Extended Bose–Hubbard model on the chain with third neighbours at filling 1/2

Each site of the infinite chain with third neighbours (short bonds join i to i + 1, and long bonds i to i + 3) holds any number of bosons, n = b†b. A site has 2 short bonds and 2 long bonds.
H = −Σ_short K_ij − ¼ Σ_long K_ij + 8 Σ_short n_i n_j + 2 Σ_long n_i n_j + Σ u_i, with K_ij = b_i†b_j + h.c. and u = 10n(n − 1).
Bound e, the lowest energy per site at mean density ⟨n⟩ = 1/2.

Bounds and percentage ranges are rounded outwards (lower ends down, upper ends up). Gaps and other percentages come from the printed numbers.

Anderson's bound writes H as a sum of overlapping cluster Hamiltonians h, each at least its lowest level. Single bonds need no chemical potential here. Each h conserves N = Σ n, so small N can be diagonalized (levels at or near the minimum are rounded down, to certified floors). For the tail of large N, h is bounded by a sum of one-site floors, since ±K_ij ≤ n_i + n_j, and n_i n_j ≥ 0.
A short bond has h = −K₁₂ + 8n₁n₂ + 0.4(u₁ + u₂). On |1, 1⟩, |2, 0⟩ (symmetrized) it is [8, −2; −2, 8]. For N = 0…2 the lowest levels are 0, −1.00001, 6. For whole n the floor is 4n² − 5n ≥ 8n − 10 on each end, so h ≥ 8N − 20, which is at least 4 from N = 3 on.
A long bond has 1/4 times the h of a short bond.
So e ≥ −1.00001 − 0.25001 ≥ −1.2501.

For the star of bonds around a site, let h be 0.5u − 4.87n at the centre, plus the mean of 0.43u − 4.09n − K + 8n n_centre over its 2 short neighbours, plus the mean of 0.07u − 0.79n − 0.25K + 2n n_centre over its 2 long neighbours. For N = 0…7 the lowest levels are 0, −5.0435, −4.5703, −4.7326, −5.05017, −4.7163, −4.3811, −3.3706, and none is below −2.3462 from there to N = 12. For whole n the floor is 5n² − 11.12n ≥ 2n − 8.12 on the centre, 2.15n² − 4.695n ≥ 2n − 4.79 on each of 2 tips and 0.35n² − 0.87n ≥ 2n − 5.88 on each of 2 tips, so h ≥ 2N − 29.46, which is at least −3.46 from N = 13 on. The stars add up to H with u replaced by u − 9.75n, so e ≥ 4.875 − 5.05017 ≥ −0.1752.

Trial states bound e from above. The best Gutzwiller product of one-site states that was found has n = 1 on 1 of 2 sites, and n = 0 on 1 of 2 sites. On-site energy 0, neighbours' interaction 0 and hopping 0 give, allowing 0.0001 for rounding errors, e ≤ 0.0001. Products of clusters of 2 sites, holding 1/2 of the short bonds, give −0.0416. Matrix-product states of bond dimension 2, 4, 8 and 12 give −0.0836, −0.0896, −0.0896 and −0.0897.

In the table, a cluster's bonds first have equal weights within a class, each with its share of its ends. Then each u, n, K_ij and n_i n_j gets its own weight. The chemical potential is optimized for every entry. Sectors up to the listed N are certified one by one, on symmetric states, which hold the lowest level by Perron–Frobenius. Two 4-rings on one bond include any other bond among their sites. A double star is a bond and every bond that touches it. 'With all neighbours' adds every adjacent site, and all bonds among them. An asterisk means that the tail's floor is reached, so a higher N could do better. Gaps from the reweighted bounds to −0.0897 are relative to T = 0.185, the size of the hopping energy in the matrix-product state.
clusters | sites | N ≤ | states in the largest sector | e ≥ (equal) | e ≥ (reweighted) | gap | seconds
bonds | 2, 2 | 24 | 13 | −1.2501 | −1.2501 | 627% | 0.2
4-rings | 4, 4 | 6 | 44 | −0.3807* | −0.2951 | 111% | 0.2
4 consecutive sites | 4 | 6 | 44 | −0.2997 | −0.2951 | 111% | 0.1
stars | 5 | 11 | 448 | −0.1720 | −0.1719 | 44% | 0.8
5 consecutive sites | 5 | 9 | 365 | −0.1332 | −0.1254 | 19% | 0.5
two 4-rings on one bond | 6, 6 | 11 | 4368 | −0.1983 | −0.1207 | 17% | 27
6 consecutive sites | 6 | 11 | 2184 | −0.1485 | −0.1205 | 17% | 2
7 consecutive sites | 7 | 15 | 27192 | −0.1165 | −0.0983 | 4.6% | 19
double stars | 8, 8 | 17 | 58773 | −0.1637* | −0.1130 | 13% | 200
8 consecutive sites | 8 | 14 | 58200 | −0.1197* | −0.0970* | 3.9% | 47
bonds with all neighbours | 8, 8 | 14 | 58200 | −0.1265* | −0.0971* | 4.0% | 250
9 consecutive sites | 9 | 13 | 101850 | −0.1227* | −0.0948* | 2.8% | 52

For the 9 consecutive sites, leaving the weights of n, of u or of the bonds unoptimized gives −0.1023, −0.0960 or −0.1109. With all weights free, also making equivalent sites agree on every P(n) up to n = 4 adds nothing visible. Thus −0.0948 ≤ e ≤ −0.0897, and the Gutzwiller bound is too high by 48% to 52% of T.

With the hopping scaled by s, using reweighted 6 consecutive sites (the Gutzwiller bound stays at 0.0001):
s | e ≥
1/4 | −0.0063
1/2 | −0.0261
3/4 | −0.0631
5/4 | −0.2021
3/2 | −0.3105 (limited by the tail)
2 | −0.6091
As e is concave in s, the true hopping energy at s = 1 is at least (−0.3105 + 0.0897)/0.5 = −0.4416 and at most (−0.0897 + 0.0261)/0.5 = −0.1272.